Raising a 2-RDM bound without knowing the answer: 8 electrons in 7 orbitals of methyl hydroperoxide

Methyl hydroperoxide (CH₄O₂, SMILES COO, with its heavy atoms numbered from the left). Bond lengths in Å: O2–O3 1.43; C–H6 1.09; O3–H7 0.97. We keep 8 electrons in 7 localized RHF/cc-pVDZ orbitals, and freeze the other 18. Filled in the mean field: 1 = σ(O3–H7), 2 = σ(O2–O3), 3 = σ(C–H6), 4 = p(O2). Empty: 5 = σ*(O2–O3), 6 = σ*(O3–H7), 7 = σ*(C–H6).

H = Σ h_pq E_pq + ½ Σ (pq|rs)(E_pq E_rs − δ_qr E_ps), where E_pq = a_p†a_q + b_p†b_q, and a and b annihilate up and down electrons. Our bounds are for this finite model, defined by these rounded integrals, with h_pq = h_qp, (pq|rs) = (qp|rs) = (rs|pq) and all others zero. Repulsion integrals under 8 were replaced by their mean field. All energies are in millihartree.
h11 = −3839, h22 = −4187, h33 = −2789, h44 = −3628, h55 = −3467, h66 = −2457, h77 = −1910, h12 = −272, h13 = −2, h15 = 141, h16 = −408, h17 = 15, h23 = 69, h25 = −145, h26 = −4, h27 = −44, h35 = 90, h36 = 11, h37 = −192, h56 = 25, h57 = 47, h67 = −14
(11|11) = 875, (11|22) = 521, (11|33) = 165, (11|44) = 308, (11|55) = 523, (11|66) = 709, (11|77) = 168, (22|22) = 745, (22|33) = 240, (22|44) = 566, (22|55) = 702, (22|66) = 442, (22|77) = 244, (33|33) = 702, (33|44) = 294, (33|55) = 247, (33|66) = 157, (33|77) = 635, (44|44) = 789, (44|55) = 583, (44|66) = 278, (44|77) = 290, (55|55) = 714, (55|66) = 446, (55|77) = 248, (66|66) = 666, (66|77) = 160, (77|77) = 629
(12|12) = 30, (15|15) = 30, (16|16) = 174, (24|24) = 28, (25|25) = 223, (26|26) = 15, (37|37) = 153, (45|45) = 28, (56|56) = 17
(11|12) = 14, (11|15) = −17, (11|16) = 104, (11|17) = −15, (11|23) = 10, (11|25) = −158, (11|26) = 17, (11|27) = 20, (11|35) = −23, (11|37) = 20, (11|57) = −13, (11|67) = −9, (22|12) = 46, (22|15) = −39, (22|16) = 112, (22|27) = 24, (22|35) = −28, (22|37) = 36, (33|16) = 14, (33|25) = 45, (33|27) = −18, (33|35) = 37, (33|36) = −11, (44|12) = 21, (44|15) = −23, (44|16) = 32, (44|23) = −18, (44|25) = 184, (44|26) = −8, (44|27) = 9, (44|35) = −20, (44|37) = 40, (44|57) = 10, (55|12) = 31, (55|15) = −28, (55|16) = 124, (55|25) = 10, (55|26) = −8, (55|27) = 23, (55|35) = −29, (55|37) = 34, (66|16) = 21, (66|17) = −11, (66|23) = 8, (66|25) = −124, (66|26) = 14, (66|27) = 16, (66|35) = −18, (66|37) = 18, (66|57) = −11, (77|16) = 16, (77|25) = 41, (77|26) = −8, (77|27) = −18, (77|35) = 32, (77|36) = −10
(12|15) = −29, (12|16) = 14, (12|26) = 13, (12|56) = −17, (15|16) = −8, (15|26) = −15, (15|56) = 19, (16|25) = −69, (16|26) = −14, (23|25) = −15, (24|45) = 26, (25|56) = −8, (25|57) = 16, (26|56) = −15, (37|57) = 14

We want a good lower bound on the energy E of the lowest singlet, and will compare with a trial state only at the end. The variational 2-RDM (two-electron reduced density matrix) lower bound, or bootstrap, is a semidefinite program. Its unknowns are the one- and two-body moments (expectation values), and it minimizes ⟨H⟩ under conditions that the true state meets. The moments that it finds, the minimizer, need not be those of any state. They can be taken real, and averaged over spin rotations and the changes of orbitals' signs that leave H unchanged. We start with the sum rules ⟨N⟩ = 8, ⟨E_pq N⟩ = 8⟨E_pq⟩ and ⟨S²⟩ = 0, and with ⟨O†O⟩ ≥ 0 for every O that removes two electrons (the P condition), adds two (Q) or moves one (G). At each step we try further conditions, going on to larger ones, up to a limit, if none gains much. We shortlist them by their results, and from that list keep the cheapest that gains at least nine tenths as much as the best.

For orbital 1, say, α1 = a1†a1, β1 = b1†b1, α1′ = 1 − α1, n1 = E11, m1 = 2 − n1, S1 is its spin, and s1 projects on single occupation. Numbers are computed in floating point unless they are called proved. Proved bounds are rounded outwards. Unproved energies and gains can be off by 1 in their last digit, as we round them so that they add up. Working uses the printed numbers, an expectation value given without working uses the unrounded moments, and a 0 may be a small number rounded.

Step 1. P, Q and G give −17584.452. We show a few of the moments, rounded, in units of 10⁻⁴.
moment | meaning | minimizer
n5 | electrons in σ*(O2–O3) | 463
m2 | holes in σ(O2–O3) | 444
n6 | electrons in σ*(O3–H7) | 180
m2n5 | holes in σ(O2–O3) times electrons in σ*(O2–O3) | 862
m1n6 | holes in σ(O3–H7) times electrons in σ*(O3–H7) | 330
m3n7 | holes in σ(C–H6) times electrons in σ*(C–H6) | 328
S1·S2 | spin correlation of σ(O3–H7) and σ(O2–O3) | −17
S1·S6 | spin correlation of σ(O3–H7) and σ*(O3–H7) | −15
S2·S5 | spin correlation of σ(O2–O3) and σ*(O2–O3) | −14
E52² | a pair from σ(O2–O3) to σ*(O2–O3) | −2837
E73² | a pair from σ(C–H6) to σ*(C–H6) | −1802
E61² | a pair from σ(O3–H7) to σ*(O3–H7) | −1690

Erdahl's T1 condition is ⟨O†O + OO†⟩ ≥ 0 for any sum O of products of three annihilators. The three-body terms cancel. T2 is like T1, but for products of a creator followed by two annihilators. The negative eigenvalues of the whole T1 matrix, over spin orbitals, add up to −660 in those units, with most weight on products of the orbitals 126 (11%), 125 (9%), 355 (8%) and 167 (7%). Those of T2 add up to −3699, led by 2†35 (5%), 5†27 (4%), 5†25 (3%) and 5†16 (3%).

To find the numbered tests, we scan thousands of simple inequalities at the minimizer, and pick a few that it breaks, favouring short ones with a large estimated gain.

(1) The spin of σ(O3–H7) can't pair fully with σ(O2–O3) and σ*(O3–H7) at once. They have spin j ≤ 1, and its product with a spin ½ is at least −(j + 1)/2. So S1·(S2 + S6) ≥ −s1.
⟨s1 + S1·S2 + S1·S6⟩ = 25 + (−17) + (−15) = −7, which is impossible.

(2) The spin of σ(O3–H7) can couple to σ*(O2–O3) only while that holds one electron, and S1·S5 is −¾ in a singlet and ¼ in a triplet. So S1·S5 ≤ ¼ s5.
⟨¼ s5 − S1·S5⟩ = ¼(19) − 13 = −8.25, which is impossible.

Braces limit O to some orbitals. Three sets in braces give the orbitals for each of O's three factors. We can ask that a few orbitals have a positive reduced density matrix, with only the electron numbers and spins that the other orbitals can complete. Its higher moments are new unknowns, shared with any other condition on those orbitals. The stability condition is ⟨[O†, [H, O]]⟩ ≥ 0 for every combination O of the E_pq, which keeps N and S and so can't lower the energy.
A condition's cost is its number of Lagrange multipliers: one for an equation or inequality, and r(r + 1)/2 for each spin block with r rows, which makes 3724 for P, Q and G. Its least eigenvalue is that of its matrix at the current minimizer, in the moments' units, with a row for each distinct product of operators. Its gain is the rise in the bound when we add it and solve again. A density matrix has a row for each allowed state. Higher moments are chosen to make the least eigenvalue as large as possible, even where kept conditions share them.
To search for good orbitals for a type of condition, we estimate the gains of many choices, solve with up to three of the most promising, and list the best. Other candidates may just take the orbitals of a numbered test. In all we solve with 15 conditions, and list 9.
condition | cost | least eigenvalue | gain
(2) alone | 1 | – | 0.140
(1) alone | 1 | – | 0.122
density matrix of {1,5} | 15 | −4.2 | 0.146
(1) for every choice of orbitals | 105 | – | 0.163
density matrix of {1,5,6} | 105 | −1.3 | 0.706
T1 on {1,6}{1,2,6}{1,5,6} | 115 | −15 | 0.627
T2 on {1,5}†{1,5}{2,6} | 172 | −14 | 0.411
T2 on {1,5,6} | 423 | −15 | 0.239
stability condition | 1225 | – | 0.000
Nothing comes from the stability condition, since P, Q and G are the same in any orbitals, so that no rotation of the minimizer can lower its energy. We keep the density matrix of {1,5,6}, and the bound rises to −17583.746.

Step 2. The unit is now 10⁻⁵. From here on we mostly pick moments that have changed a lot, or that a test below depends on.
moment | meaning | last minimizer | minimizer
m4 | holes in p(O2) | 192 | 159
m4n6 | holes in p(O2) times electrons in σ*(O3–H7) | 353 | 38
n5n6 | electrons in σ*(O2–O3) times electrons in σ*(O3–H7) | 1260 | 589
S5·S6 | spin correlation of σ*(O2–O3) and σ*(O3–H7) | −138 | −82
E62² | a pair from σ(O2–O3) to σ*(O3–H7) | 776 | −1597

The negative eigenvalues of T1 add up to −6326, led by 126 (8%), 167 (8%), 127 (7%) and 355 (7%). Those of T2 add up to −30667, led by 2†35 (5%), 5†27 (5%), 5†25 (3%) and 2†25 (3%).

(3) This tests the amplitude for moving two electrons from σ(O3–H7) and σ*(O2–O3) to σ(O2–O3) and σ*(O3–H7) with the T1 operators u = a1a5b6, v = a1b5a6 and w = a2a6b6, writing (u,v) for ⟨u†v + vu†⟩.
(u,u) = ⟨α1α5β6 + α1′α5′β6′⟩ = ⟨α1′ − α1′α5 − α1′β6 + α5β6⟩ = 896 − 159 − 756 + 175 = 156
(v,v) = ⟨α1β5α6 + α1′β5′α6′⟩ = ⟨α1′ − α1′β5 − α1′α6 + β5α6⟩ = 896 − 188 − 852 + 175 = 31
(w,w) = ⟨α2α6β6 + α2′α6′β6′⟩ = ⟨α2′ − α2′α6 − α2′β6 + α6β6⟩ = 2214 − 142 − 182 + 765 = 2655
(u,v) = ⟨−a5†b6†b5a6⟩ = −55
(u,w) = ⟨a2†a6†a5a1⟩ = 693
(v,w) = ⟨−a2†b6†b5a1⟩ = −337
For O = 3u − 2v − w, (O,O) = 9(156) + 4(31) + 2655 − 12(−55) − 6(693) + 4(−337) = −663, which is impossible.

(4) X = β4′ + α6 − α4′ takes integer values, so X(X − 1) ≥ 0.
⟨½X(X − 1)⟩ = ⟨α4′ − α4′β4′ − α4′α6 + β4′α6⟩ = 80 − 77 − 15 + 4 = −8, which is impossible.

Doublet or quartet limits O to that spin. Three-positivity is ⟨O†O⟩ ≥ 0 for every O with terms of degree one and three, with the three-body moments as new unknowns.
We solve with 18 conditions, and list 9.
condition | cost | least eigenvalue | gain
(4) alone | 1 | – | 0.002
(3) alone | 1 | – | 0.060
density matrix of {4,6} | 15 | −2.3 | 0.002
T1 on {1,6}{2,5}{1,2,5,6} | 146 | −91 | 0.292
quartet T2 on {1,2,5,6} | 300 | −96 | 0.485
density matrix of {1,2,5,6} | 902 | −3.4 | 0.617
T2 on {1,2,5}†{1,2,5}{1,5,6} | 1074 | −122 | 0.445
three-positivity on {3,5,7} | 1094 | −339 | 0.154
stability condition | 1225 | – | 0.000
We keep the density matrix of {1,2,5,6}, and the bound rises to −17583.129.

Step 3. The unit is now 10⁻⁴.
moment | meaning | last minimizer | minimizer
m1m3 | holes in σ(O3–H7) times holes in σ(C–H6) | 95 | 64
m1n7 | holes in σ(O3–H7) times electrons in σ*(C–H6) | 97 | 67
n5n7 | electrons in σ*(O2–O3) times electrons in σ*(C–H6) | 208 | 187
E52E75 | electrons from σ(O2–O3) to σ*(O2–O3) and from σ*(O2–O3) to σ*(C–H6) | −8 | −25
E61E62 | electrons from σ(O3–H7) to σ*(O3–H7) and from σ(O2–O3) to σ*(O3–H7) | 221 | 262

The negative eigenvalues of T1 add up to −346, led by 126 (9%), 137 (8%), 256 (7%) and 227 (7%). Those of T2 add up to −1774, led by 5†27 (6%), 5†25 (5%), 2†35 (5%) and 2†25 (4%).

(5) This tests the amplitude for moving an electron from σ(C–H6) to σ*(O2–O3) with the T1 operators u = a3b5a7, v = a3b3a7 and w = b2a3a5.
(u,u) = ⟨α3β5α7 + α3′β5′α7′⟩ = ⟨α3′ − α3′β5 − α3′α7 + β5α7⟩ = 83 − 46 − 82 + 47 = 2
(v,v) = ⟨α3β3α7 + α3′β3′α7′⟩ = ⟨α7 + α3′β3′ − α3′α7 − β3′α7⟩ = 82 + 82 − 82 − 82 = 0
(w,w) = ⟨β2α3α5 + β2′α3′α5′⟩ = ⟨α5 + β2′α3′ − β2′α5 − α3′α5⟩ = 229 + 46 − 207 − 46 = 22
(u,v) = ⟨−b5†b3α3′ + b5†b3α7⟩ = −1 + (−2) = −3
(u,w) = ⟨−a7†b5†b2a5⟩ = 8
(v,w) = ⟨−a7†b3†b2a5⟩ = 0
For O = 4u + 3v − w, (O,O) = 16(2) + 9(0) + 22 + 24(−3) − 8(8) − 6(0) = −82, which is impossible.

T2′ extends T2 by letting each of its two squares add its own single annihilators, on any of the same orbitals, to O.
We solve with 19 conditions, and list 10.
condition | cost | least eigenvalue | gain
(5) alone | 1 | – | 0.023
T2 on {2,3,5}†{2,3}{5,7} | 378 | −7.7 | 0.126
density matrices of {1,6,7}, {2,3,7}, {2,5,7} and {3,5,7} | 420 | −3.9 | 0.269
T2 on {3,5,7} | 423 | −17 | 0.095
T1 on {1,2}{6,7}{1,2,3,5,7} | 543 | −8.0 | 0.198
density matrix of {2,3,5,7} | 902 | −1.6 | 0.334
T1 on {1,2,3}{1,5,7}{1,2,3,6,7} | 1446 | −10 | 0.283
density matrices of {2,3,5,7} and {3,4,5,7} | 1804 | −1.7 | 0.346
T1 on {1,2,3,5,6,7} | 2695 | −18 | 0.336
T2′ on {2,3,5,6}†{5,7}{1,2,3,6} | 3454 | −12 | 0.206
We keep the density matrix of {2,3,5,7}, and the bound rises to −17582.795.

Step 4. The unit is now 10⁻⁵.
moment | meaning | last minimizer | minimizer
m2m3 | holes in σ(O2–O3) times holes in σ(C–H6) | 1841 | 106
m3n6 | holes in σ(C–H6) times electrons in σ*(O3–H7) | 680 | 790
n5n7 | electrons in σ*(O2–O3) times electrons in σ*(C–H6) | 1865 | 114
E21 | an electron from σ(O3–H7) to σ(O2–O3) | 637 | 649
E21m3 | an electron from σ(O3–H7) to σ(O2–O3), times holes in σ(C–H6) | 162 | −51

The negative eigenvalues of T1 add up to −1492, led by 137 (16%), 256 (13%), 136 (11%) and 257 (7%). Those of T2 add up to −6388, led by 6†16 (5%), 7†37 (4%), 7†16 (4%) and 1†25 (4%).

(6) This tests the amplitude for moving an electron from σ(O3–H7) to σ(O2–O3) with the T1 operators u = a1b3a6, v = a1b3a7 and w = a2b3a6.
(u,u) = ⟨α1β3α6 + α1′β3′α6′⟩ = ⟨α6 + α1′β3′ − α1′α6 − β3′α6⟩ = 847 + 184 − 807 − 197 = 27
(v,v) = ⟨α1β3α7 + α1′β3′α7′⟩ = ⟨α7 + α1′β3′ − α1′α7 − β3′α7⟩ = 816 + 184 − 192 − 811 = −3, which is already impossible
(w,w) = ⟨α2β3α6 + α2′β3′α6′⟩ = ⟨α6 + α2′β3′ − α2′α6 − β3′α6⟩ = 847 + 28 − 88 − 197 = 590
(u,v) = ⟨a7†a6 − a7†a6α1′ − a7†a6β3′⟩ = 45 − (−5) − 20 = 30
(u,w) = ⟨−a2†a1β3′ + a2†a1α6⟩ = −(−15) + 122 = 137
(v,w) = ⟨a1†a7†a6a2⟩ = −11
For O = 4u − 4v − w, (O,O) = 16(27) + 16(−3) + 590 − 32(30) − 8(137) + 8(−11) = −1170, which is impossible.

We solve with 14 conditions, and list 11.
condition | cost | least eigenvalue | gain
(6) alone | 1 | – | 0.007
T1 on {3}{1,2}{6,7} | 46 | −44 | 0.014
density matrices of {1,2,7}, {1,3,7}, {1,6,7} and {3,6,7} | 420 | −15 | 0.070
T2 on {1,2,6,7}†{1,6}{2,6,7} | 1200 | −61 | 0.063
stability condition | 1225 | – | 0.000
density matrices of {2,3,5,7} and {3,4,5,7} | 1804 | −0.43 | 0.012
T1 on {4,6,7}{1,2,3,5}{1,2,3,5,7} | 2697 | −63 | 0.100
all of T1 | 6958 | −79 | 0.125
T2 on {1,2,6,7}†{1,5,6,7}{1,2,3,5,6} | 9346 | −107 | 0.125
T2′ on {1,2,3,6,7} | 10455 | −262 | 0.115
T2′ on {1,2,3,6,7}†{1,5,6,7}{2,3,6,7} | 13773 | −256 | 0.166
The last addition has cut the gain of the density matrices of {2,3,5,7} and {3,4,5,7} from 0.346 to 0.012. We keep T2′ on {1,2,3,6,7}†{1,5,6,7}{2,3,6,7}, and the bound rises to −17582.629.

We stop here, as the conditions' gains have become small next to their total so far.

How much is still missing? The bound has risen by 1.823, while the sum of T2's negative eigenvalues, in units of 10⁻⁴, has gone from −3699 to −26. But that sum can't see what T2 itself misses, so a small one doesn't mean a small gap. To know, we need an upper bound.
A configuration lists the number of electrons in each orbital. The upper bound comes from a trial state, here the lowest singlet eigenvector, at −17582.553. Its main configurations, with their weights rounded down, are 2222000 96.1%, 2022200 1.9%, 2202002 0.77%, 0222020 0.64%, 1122110 0.23%, 2220200 0.05%. So the gap was 1.899 and is now 0.076, with 96% of it closed.

These four additions cost 15682. Leaving out each addition in turn would lose 0.000, 0.327, 0.088 and 0.166. So the density matrix of {1,5,6} could now be dropped. For comparison, P, Q and G would leave 0.450 with all of T1 at a cost of 6958, or 0.006 with all of T2′ at a cost of 74781.

For the conditions that we kept, the Lagrange multipliers write H as a constant plus terms with nonnegative expectation values (a sum-of-squares certificate, too long to print). Rounding them and the trial state, checking in exact arithmetic and rounding the result outwards proves −17582.630 ≤ E ≤ −17582.553.
Evaluating the certificate in the trial state shows where the remaining gap is, rounded so as to add up: 0.003 in P, 0.006 in Q, 0.011 in G, 0.001 in the density matrix of {1,5,6}, 0.015 in the density matrix of {1,2,5,6}, 0.013 in the density matrix of {2,3,5,7} and 0.027 in T2′ on {1,2,3,6,7}†{1,5,6,7}{2,3,6,7}.